Thermal magnetization of the spin-½ anisotropic XY ferromagnet in a field on the dual bow-tie lattice at T = 12

The infinite dual bow-tie lattice has sites A, B and C in each cell (x,y). The bonds are A–B, A–B(1,0), A–C(0,−1), B–C, B–C(−1,0) and their translates, where a bare letter means cell 0. Each site has Pauli matrices X, Y, Z, and H is the sum of −2 XᵢXⱼ − YᵢYⱼ over bonds and −3 Zᵢ over sites. Bound ⟨Z₁⟩, where spin 1 is on A, in any equilibrium state at temperature T = 12 that has all of H's symmetries.

Bounds are rounded outwards (lower ones down, upper ones up), unless marked "about". Gaps come from the printed numbers.

In equilibrium no local operator a can lower the free energy, which gives the energy–entropy balance ⟨a†[H,a]⟩/T ≥ ⟨a†a⟩ ln(⟨a†a⟩/⟨aa†⟩). The right side is convex, and so at least its tangent (1 + t)⟨a†a⟩ − c⟨aa†⟩ whenever c ≥ eᵗ.

Number the nearby sites 2 = B, 3 = B(1,0), 4 = C(0,−1), 5 = A(−1,0), 6 = C, 7 = C(−1,0). Then [H, X₁] = 2iZ₁Y₂ + 2iZ₁Y₃ + 2iZ₁Y₄ − 6iY₁ and [H, Z₁] = 4iY₁X₂ − 2iX₁Y₂ + 4iY₁X₃ − 2iX₁Y₃ + 4iY₁X₄ − 2iX₁Y₄, and so on. Symmetry, with complex conjugation, reduces the averages needed below to m₁ = ⟨Z₁⟩, m₂ = ⟨X₁X₂⟩, m₃ = ⟨Y₁Y₂⟩, m₄ = ⟨Y₁Y₄⟩ and m₅ = ⟨X₁X₄⟩. Each inequality is scaled to whole numbers.

For a lower bound:
a = X₁ + iY₁ has ⟨a†a⟩ = 2 − 2m₁, ⟨aa†⟩ = 2 + 2m₁ and ⟨a†[H,a]⟩ = −12 + 12m₁ + 8m₂ + 4m₃ + 2m₄ + 4m₅, and with t = 1/8, c = 17/15 gives −59 + 331m₁ + 40m₂ + 20m₃ + 10m₄ + 20m₅ ≥ 0.
As no m exceeds 1 in size, m₁ ≥ −31/331, about −0.094.

For an upper bound:
a = X₁ − iY₁ has ⟨a†a⟩ = 2 + 2m₁, ⟨aa†⟩ = 2 − 2m₁ and ⟨a†[H,a]⟩ = 12 + 12m₁ + 8m₂ + 4m₃ + 2m₄ + 4m₅, and with t = 1, c = 11/4 gives 15 − 51m₁ + 4m₂ + 2m₃ + m₄ + 2m₅ ≥ 0.
As no m exceeds 1 in size, m₁ ≤ 8/17, about 0.471.

Imposing this for every a on k connected sites, at 12 equally spaced t up to ±1.1, with stationarity and positive density matrices on k + 1 sites, is a semidefinite program. Gaps are relative to the last interval's midpoint, 0.232.
k | shapes of k sites | unknown averages | m₁ ≥ | m₁ ≤ | gap | time
1 | 2 | 8 | −0.072 | 0.414 | 209% | 0.2 s
2 | 2 | 50 | 0.166 | 0.293 | 55% | 0.4 s
3 | 5 | 340 | 0.191 | 0.273 | 35% | 15 s

At k = 3, the range is [−0.989, 0.989] without the balance inequalities, [0.191, 0.510] with only the negative t, [0.159, 0.273] with only the positive t, and [0.188, 0.276] with four t up to ±0.9. Leaving out stationarity gives [0.187, 0.275]. At other temperatures, with the t spaced to suit, it is [0.059, 0.065] at T = 48, [0.112, 0.133] at T = 24, [0.255, 0.508] at T = 6 and [0.241, 0.749] at T = 3.